Bounds on LiH₅⁶⁺ (line, R = 1.5 bohr) carried over from other molecules

Two electrons move in the continuum around fixed nuclei: H(1), Li, H(2), H(3), H(4) and H(5) lie on a line in that order, with spacing R, where R = 1.5. In atomic units Ĥ = h₁ + h₂ + 1/r₁₂, with h = −∇²/2 − 1/r_H(1) − 3/r_Li − 1/r_H(2) − 1/r_H(3) − 1/r_H(4) − 1/r_H(5). Energies omit the nuclear repulsion, 3·1/1.5 + 2·3/1.5 + 3·1/3 + 3/3 + 2·1/4.5 + 3/4.5 + 1/6 + 3/6 + 1/7.5 ≈ 9.911. The point group is C∞v, of whose rotations about the z axis only multiples of 45° are used to sort the states. How well do certified results for other charges and sizes bound the energy E of its lowest singlet and triplet, with no new integral?

Bounds are rounded outwards (lower ones down, upper ones up), with L/κ and its weighted sum rounded down and the cost of missing charge up. Percentages come from the printed numbers.

Let another molecule have the certified lower bound L, and fit on some of these centres when enlarged κ times. Scaling gives κT − ΣZ/r + 1/r₁₂ ≥ L/κ with its charges Z, where T is the kinetic energy. From a library of solved molecules of comparable charge and size, a linear program picks some, with weights w that use no more repulsion than Ĥ has (Σw ≤ 1), and leave a share t = 1 − Σwκ ≥ 0 of T. If charges totalling z are missing once w is rounded down, they and tT are bounded like a hydrogenic atom, which costs z²/t for singlets and 5z²/(8t) for triplets. Then E is at least Σ wL/κ less that cost. Each row names a molecule, its charges and the centres that it is put on, and κ is the first two centres' distance here over that in the molecule (rounded up if irrational). The linear program is run with molecules of up to two, five and then six centres, and a run is left out if it closes under a tenth of the remaining gap to the direct upper bound below.

singlets of diatomics | L | κ | Z at H(1) | Z at Li | Z at H(2) | Z at H(3) | Z at H(4) | Z at H(5) | L/κ | w
Li₂⁴⁺ (3, 3) on H(1), Li | −11.539 | 1.5/2 = 0.75 | 3 | 3 | 0 | 0 | 0 | 0 | −15.386 | 2/9
Li₂⁴⁺ (3, 3) on Li, H(2) | −11.539 | 1.5/2 = 0.75 | 0 | 3 | 3 | 0 | 0 | 0 | −15.386 | 1/45
Li₂⁴⁺ (3, 3) on H(4), H(5) | −11.539 | 1.5/2 = 0.75 | 0 | 0 | 0 | 0 | 3 | 3 | −15.386 | 1/3
B₂⁸⁺ (5, 5) on H(1), Li | −32.327 | 1.5/1.25 = 1.2 | 5 | 5 | 0 | 0 | 0 | 0 | −26.940 | 1/15
B₂⁸⁺ (5, 5) on Li, H(3) | −29.508 | 3/2 = 1.5 | 0 | 5 | 0 | 5 | 0 | 0 | −19.672 | 0.2
C₂¹⁰⁺ (6, 6) on Li, H(2) | −44.857 | 1.5/1.25 = 1.2 | 0 | 6 | 6 | 0 | 0 | 0 | −37.381 | 7/45
weighted sum |  | 1 | 1 | 3 | 1 | 1 | 1 | 1 | −20.4350 | 1

No charge is missing, so E ≥ −20.4350.

singlets of up to five centres | L | κ | Z at H(1) | Z at Li | Z at H(2) | Z at H(3) | Z at H(4) | Z at H(5) | L/κ | w
Be₃¹⁰⁺ (4, 4, 4) on H(1), Li, H(2) | −27.140 | 1.5/1.25 = 1.2 | 4 | 4 | 4 | 0 | 0 | 0 | −22.617 | 0.016
BLiH⁷⁺ (5, 1, 3) on Li, H(3), H(5) | −25.371 | 3/1.5 = 2 | 0 | 5 | 0 | 1 | 0 | 3 | −12.686 | 0.016
LiHe₂H⁶⁺ (2, 2, 3, 1) on H(4), H(3), Li, H(1) | −11.584 | 1.5/1.25 = 1.2 | 1 | 3 | 0 | 2 | 2 | 0 | −9.654 | 0.016
LiHe₂H⁶⁺ (2, 3, 2, 1) on H(1), Li, H(3), H(4) | −12.775 | 1.5/1.25 = 1.2 | 2 | 3 | 0 | 2 | 1 | 0 | −10.646 | 0.016
LiHe₂H⁶⁺ (3, 1, 2, 2) on Li, H(2), H(4), H(5) | −11.037 | 1.5/1.25 = 1.2 | 0 | 3 | 1 | 0 | 2 | 2 | −9.198 | 0.459
He₃H⁵⁺ (2, 2, 1, 2) on H(1), Li, H(2), H(3) | −6.536 | 1.5/2.5 = 0.6 | 2 | 2 | 1 | 2 | 0 | 0 | −10.894 | 0.049
LiHe₂H⁶⁺ (2, 3, 1, 2) on H(1), Li, H(2), H(3) | −11.298 | 1.5/2 = 0.75 | 2 | 3 | 1 | 2 | 0 | 0 | −15.064 | 0.393
LiH₄⁵⁺ (3, 1, 1, 1, 1) on Li, H(2), H(3), H(4), H(5) | −10.109 | 1.5/1.5 = 1 | 0 | 3 | 1 | 1 | 1 | 1 | −10.109 | 0.032
weighted sum |  | 0.99655 | 0.996 | 2.99 | 0.997 | 0.996 | 0.998 | 0.998 | −11.8890 | 0.997

With z = 0.004 + 0.01 + 0.003 + 0.004 + 0.002 + 0.002 and t = 0.00345, E ≥ −11.8890 − 0.1812 = −12.0702. From above, the library's best singlet trial function for this shape, that of HeH₅⁵⁺ (1, 2, 1, 1, 1, 1) on H(1), Li, H(2), H(3), H(4), H(5), with κ = 0.75, has T ≤ 2.817, 1/r₁₂ ≤ 0.865 and Σ1/r ≥ 0.956 at H(1), 3.203 at Li, 1.182 at H(2), 0.567 at H(3), 0.356 at H(4) and 0.260 at H(5), so E ≤ 2.817/0.75² + (0.865 − 0.956 − 3·3.203 − 1.182 − 0.567 − 0.356 − 0.260)/0.75 ≤ −11.078.

triplets of diatomics | L | κ | Z at H(1) | Z at Li | Z at H(2) | Z at H(3) | Z at H(4) | Z at H(5) | L/κ | w
Li₂⁴⁺ (3, 3) on H(4), H(5) | −11.508 | 1.5/2 = 0.75 | 0 | 0 | 0 | 0 | 3 | 3 | −15.344 | 0.187
BeLi⁵⁺ (4, 3) on H(5), H(4) | −15.518 | 1.5/2 = 0.75 | 0 | 0 | 0 | 0 | 3 | 4 | −20.691 | 0.062
Be₂⁶⁺ (4, 4) on Li, H(3) | −18.805 | 3/2.5 = 1.2 | 0 | 4 | 0 | 4 | 0 | 0 | −15.671 | 0.203
Be₂⁶⁺ (4, 4) on H(2), H(4) | −18.805 | 3/2.5 = 1.2 | 0 | 0 | 4 | 0 | 4 | 0 | −15.671 | 0.062
Be₂⁶⁺ (4, 4) on H(3), H(5) | −18.805 | 3/2.5 = 1.2 | 0 | 0 | 0 | 4 | 0 | 4 | −15.671 | 0.046
BBe⁷⁺ (5, 4) on Li, H(1) | −25.865 | 1.5/1.5 = 1 | 4 | 5 | 0 | 0 | 0 | 0 | −25.865 | 0.25
BBe⁷⁺ (5, 4) on Li, H(2) | −25.865 | 1.5/1.5 = 1 | 0 | 5 | 4 | 0 | 0 | 0 | −25.865 | 0.187
weighted sum |  | 0.99695 | 1 | 2.997 | 0.996 | 0.996 | 0.995 | 0.993 | −20.3289 | 0.997

With z = 0.003 + 0.004 + 0.004 + 0.005 + 0.007 and t = 0.00305, E ≥ −20.3289 − 0.1085 = −20.4374.

triplets of up to five centres | L | κ | Z at H(1) | Z at Li | Z at H(2) | Z at H(3) | Z at H(4) | Z at H(5) | L/κ | w
LiHe₂H⁶⁺ (2, 3, 1, 2) on H(1), Li, H(3), H(4) | −11.049 | 1.5/1.25 = 1.2 | 2 | 3 | 0 | 1 | 2 | 0 | −9.208 | 3/38
Li₂H₂⁶⁺ (3, 1, 1, 3) on Li, H(2), H(4), H(5) | −12.173 | 1.5/1.25 = 1.2 | 0 | 3 | 1 | 0 | 1 | 3 | −10.145 | 1/38
LiHe₂H⁶⁺ (3, 1, 2, 2) on Li, H(2), H(4), H(5) | −11.034 | 1.5/1.25 = 1.2 | 0 | 3 | 1 | 0 | 2 | 2 | −9.195 | 13/38
LiHe₂H⁶⁺ (3, 2, 1, 2) on Li, H(2), H(4), H(5) | −11.030 | 1.5/1.25 = 1.2 | 0 | 3 | 2 | 0 | 1 | 2 | −9.192 | 3/38
LiHe₂H⁶⁺ (2, 3, 1, 2) on H(1), Li, H(2), H(3) | −10.100 | 1.5/2 = 0.75 | 2 | 3 | 1 | 2 | 0 | 0 | −13.467 | 8/19
He₃H₂⁶⁺ (2, 1, 2, 1, 2) on Li, H(2), H(3), H(4), H(5) | −8.359 | 1.5/1.5 = 1 | 0 | 2 | 1 | 2 | 1 | 2 | −8.359 | 1/38
BeH₄⁶⁺ (4, 1, 1, 1, 1) on Li, H(2), H(3), H(4), H(5) | −12.842 | 1.5/1.5 = 1 | 0 | 4 | 1 | 1 | 1 | 1 | −12.842 | 1/38
weighted sum |  | 1 | 1 | 3 | 1 | 1 | 1 | 1 | −11.0935 | 1

No charge is missing, so E ≥ −11.0935.

triplets of up to six centres | L | κ | Z at H(1) | Z at Li | Z at H(2) | Z at H(3) | Z at H(4) | Z at H(5) | L/κ | w
HeH₅⁵⁺ (1, 2, 1, 1, 1, 1) on H(1), Li, H(2), H(3), H(4), H(5) | −5.783 | 1.5/2 = 0.75 | 1 | 2 | 1 | 1 | 1 | 1 | −7.711 | 1
weighted sum |  | 0.75 | 1 | 2 | 1 | 1 | 1 | 1 | −7.7110 | 1

With z = 1 and t = 0.25, E ≥ −7.7110 − 2.5000 = −10.2110. From above, the library's best triplet trial function for this shape, that of HeH₅⁵⁺ (1, 2, 1, 1, 1, 1) on H(1), Li, H(2), H(3), H(4), H(5), with κ = 0.75, has T ≤ 2.638, 1/r₁₂ ≤ 0.287 and Σ1/r ≥ 0.690 at H(1), 2.282 at Li, 1.169 at H(2), 1.170 at H(3), 0.716 at H(4) and 0.391 at H(5), so E ≤ 2.638/0.75² + (0.287 − 0.690 − 3·2.282 − 1.169 − 1.170 − 0.716 − 0.391)/0.75 ≤ −9.570.

Solving this system directly shows the losses. In brackets is each bound's distance from the direct upper bound, relative to the ionization energy (the ion's ground energy, from a separate trial function, less this level's upper bound: −6.560 + 11.409 = 4.849 for ¹Σ⁺, −6.560 + 9.730 = 3.170 for ³Σ⁺):

spin | direct enclosure | direct, without electron repulsion | carried lower bounds | carried upper bound
singlet | [−11.4093098, −11.4092944] | −13.128 (35%) | −20.4350 (186%), −12.0702 (14%) | −11.078 (6.8%)
triplet | [−9.73109, −9.73004] | −10.293 (18%) | −20.4374 (338%), −11.0935 (43%), −10.2110 (15%) | −9.570 (5.0%)

The carried bounds alone put the triplet at least 0.8670 above the singlet.